Heat-bath dynamics of an Ising chain with second-neighbour coupling

Each site of an infinite chain has a spin + or −. A configuration's weight has a factor 4 for each pair of equal neighbours and 3/2 for each equal pair at distance 2. At rate 1 each site is redrawn given all the others. Bound the generator's gap Δ in equilibrium.

All bounds are rounded outwards (lower ones down, upper ones up), and net rates are rounded down. The percentage width comes from the printed bounds, as does the factor after “at least”, which is rounded down.

Minus the generator is H = Σhᵢ, with projectors hᵢ = 1 − (conditional average over site i). In each context, with a dot for that site, the odds of +:− are
36:1 in ++·++
16:1 in ++·+− −+·++
9:4 in ++·−+ +−·++
1:1 in ++·−− +−·+− −+·−+ −−·++
9:64 in +−·−+
1:16 in +−·−− −−·−+
64:9 in −+·+−
4:9 in −+·−− −−·+−
1:36 in −−·−−

Path coupling gives Δ ≥ κ if a one-site difference between two copies always heals faster, by κ, than it spreads. It spreads to a neighbour at the difference of that neighbour's two flip rates. The worst contexts, one for each net rate:
context | healing rate | spreading rates at offsets −2,−1,1,2 | net
+−+−·+++− | 1 | 80/1241, 15/34, 15/34, 80/1241 | −14/1241
++−+·+−++ | 1 | 20/629, 540/949, 540/949, 20/629 | −0.202
++++·−−++ | 1 | 20/629, 15/34, 540/949, 5/26 | −0.235
+++−·−+++ | 1 | 5/26, 15/34, 15/34, 5/26 | −59/221
++−−·++−+ | 1 | 5/26, 540/949, 540/949, 5/26 | −496/949
So it fails.

H² is H plus anticommutators, and only nearby ones can be negative. They obey {hᵢ,hⱼ} ≥ −c(hᵢ + hⱼ), with c the largest canonical correlation below 1 between the two sites, given the rest. The leading cases at each distance, one for each nonzero value:
context | joint weights | c²
++··++ | [[324,9], [9,4]] | 1215²/(333·13·333·13) = 18225/231361
++··+− | [[144,9], [4,4]] | 540²/(153·8·148·13) = 2025/16354
++··−+ | [[144,64], [9,64]] | 8640²/(208·73·153·128) = 4050/16133
++··−− | [[16,16], [1,16]] | 240²/(32·17·17·32) = 225/1156
+−··+− | [[576,81], [256,576]] | 311040²/(657·832·832·657) = 291600/900601
++·+·++ | [[576,16], [16,1]] | 320²/(592·17·592·17) = 0.00101
++·+·+− | [[2304,144], [64,9]] | 11520²/(2448·73·2368·153) = 0.00205
++·+·−+ | [[36,16], [1,1]] | 20²/(52·2·37·17) = 50/8177
++·−·++ | [[9,4], [4,4]] | 20²/(13·8·13·8) = 25/676
++·−·−+ | [[9,64], [4,64]] | 320²/(73·68·13·128) = 0.0124
+−·−·−+ | [[9,64], [64,1024]] | 5120²/(73·1088·73·1088) = 0.00416
So c ≤ 540/949 and 5/26 at distances 1 and 2: H² ≥ (1 − 2Σc)H has coefficient −0.523 and fails.

The transfer matrix on ++, +−, −+, −− is [[12,2,0,0], [0,0,3,8], [8,3,0,0], [0,0,2,12]]/2. From (2x² − 9x − 10)(2x² − 15x + 10) = 0 its top eigenvalue is (15 + √145)/4, with left vector (1, 0.1901, 0.1901, 1) and right (1, 0.7604, 0.7604, 1). Unrounded, these give P(+++) = 0.388, P(++−) = 0.049, P(+−+) = 0.014, P(+−−) = 0.049, P(−++) = 0.049, P(−+−) = 0.014, P(−−+) = 0.049, P(−−−) = 0.388.

Upper bounds. A test function Σₓe^(ikx)uₓ gives Δ ≤ f/S, its Dirichlet form over its variance, per site. Below, [w] is 1 where the string w occurs and 0 elsewhere. For u = spin at k = 0, f sums probability × rate × |change|² over one direction of each move that contributes: ++(−→+)++ 0.00848338 × 36/37 × 4; ++(−→+)+− 0.00241903 × 16/17 × 4; ++(−→+)−+ 0.00430050 × 9/13 × 4; ++(−→+)−− 0.0339335 × 1/2 × 4; −+(−→+)++ 0.00241903 × 16/17 × 4; −+(−→+)+− 0.000689786 × 64/73 × 4; −+(−→+)−+ 0.00122629 × 1/2 × 4; −+(−→+)−− 0.00967613 × 4/13 × 4; +−(−→+)++ 0.00430050 × 9/13 × 4; +−(−→+)+− 0.00122629 × 1/2 × 4; +−(−→+)−+ 0.00490514 × 9/73 × 4; +−(−→+)−− 0.0387045 × 1/17 × 4; −−(−→+)++ 0.0339335 × 1/2 × 4; −−(−→+)+− 0.00967613 × 4/13 × 4; −−(−→+)−+ 0.0387045 × 1/17 × 4; −−(−→+)−− 0.305402 × 1/37 × 4. S is the Fourier sum of the covariances at all distances, and both come from unrounded values. The best few distinct bounds from each length of string, with k the best multiple of π/2 or π/3 for each u:
u | mean | covariance at distance 0, 1, … | k | S | f | Δ ≤
spin | 0 | 1.00, 0.747, 0.607 | 0 | 8.6176 | 0.29557 | 0.0343
[++] | 0.437 | 0.246, 0.197, 0.153 | 0 | 2.189 | 0.1007 | 0.0461
[+−] | 0.0631 | 0.0592, −0.00399, −0.000879 | 0 | 0.03436 | 0.02682 | 0.781
[+++] | 0.388 | 0.237, 0.194, 0.155 | 0 | 2.155 | 0.1330 | 0.0618
[++−] | 0.0491 | 0.0467, −0.00241, −0.00241 | 0 | 0.02218 | 0.01604 | 0.724
[++++] | 0.344 | 0.226, 0.187, 0.153, 0.122 | 0 | 2.1104 | 0.17136 | 0.0812
Optimizing u on 3, 4, 5, 7, 9 sites (4, 8, 16, 64, 256 parameters, 0.4 s) gives Δ ≤ 0.0341, 0.0337, 0.0335, 0.0335, 0.0335 at k = 0.

Lower bounds. Let εₘ be the least nonzero level of m consecutive terms with the worst fixed boundary. Terms more than 2 apart commute, so their products are ≥ 0, and ‖h‖ ≤ 1. Squaring the block and adding its translates, as Knabe did, then gives Δ ≥ (mεₘ − 2²)/(m − 2), which no length below makes positive. A semidefinite program also finds a γ for which H² − γH splits into positive m-term pieces and positive distant products, so Δ ≥ γ.
m | largest matrix | εₘ ≥ | that boundary | unknowns in the program | γ | seconds
3 | 8 | 0.2593 | +−…+− | 96 | 0.0170 | 0.05
4 | 16 | 0.1847 | +−…+− | 448 | 0.0270 | 0.1
5 | 32 | 0.1435 | +−…+− | 1920 | 0.0304 | 2
6 | 64 | 0.1179 | +−…+− | 7936 | 0.0317 | 88
7 | 128 | 0.1007 | +−…+− | – | not run | 0.1
8 | 256 | 0.0885 | +−…+− | – | not run | 0.5

So 0.0317 ≤ Δ ≤ 0.0335, a width of 5.4% of the upper bound. The level ε₈ exceeds Δ by a factor of at least 2.6.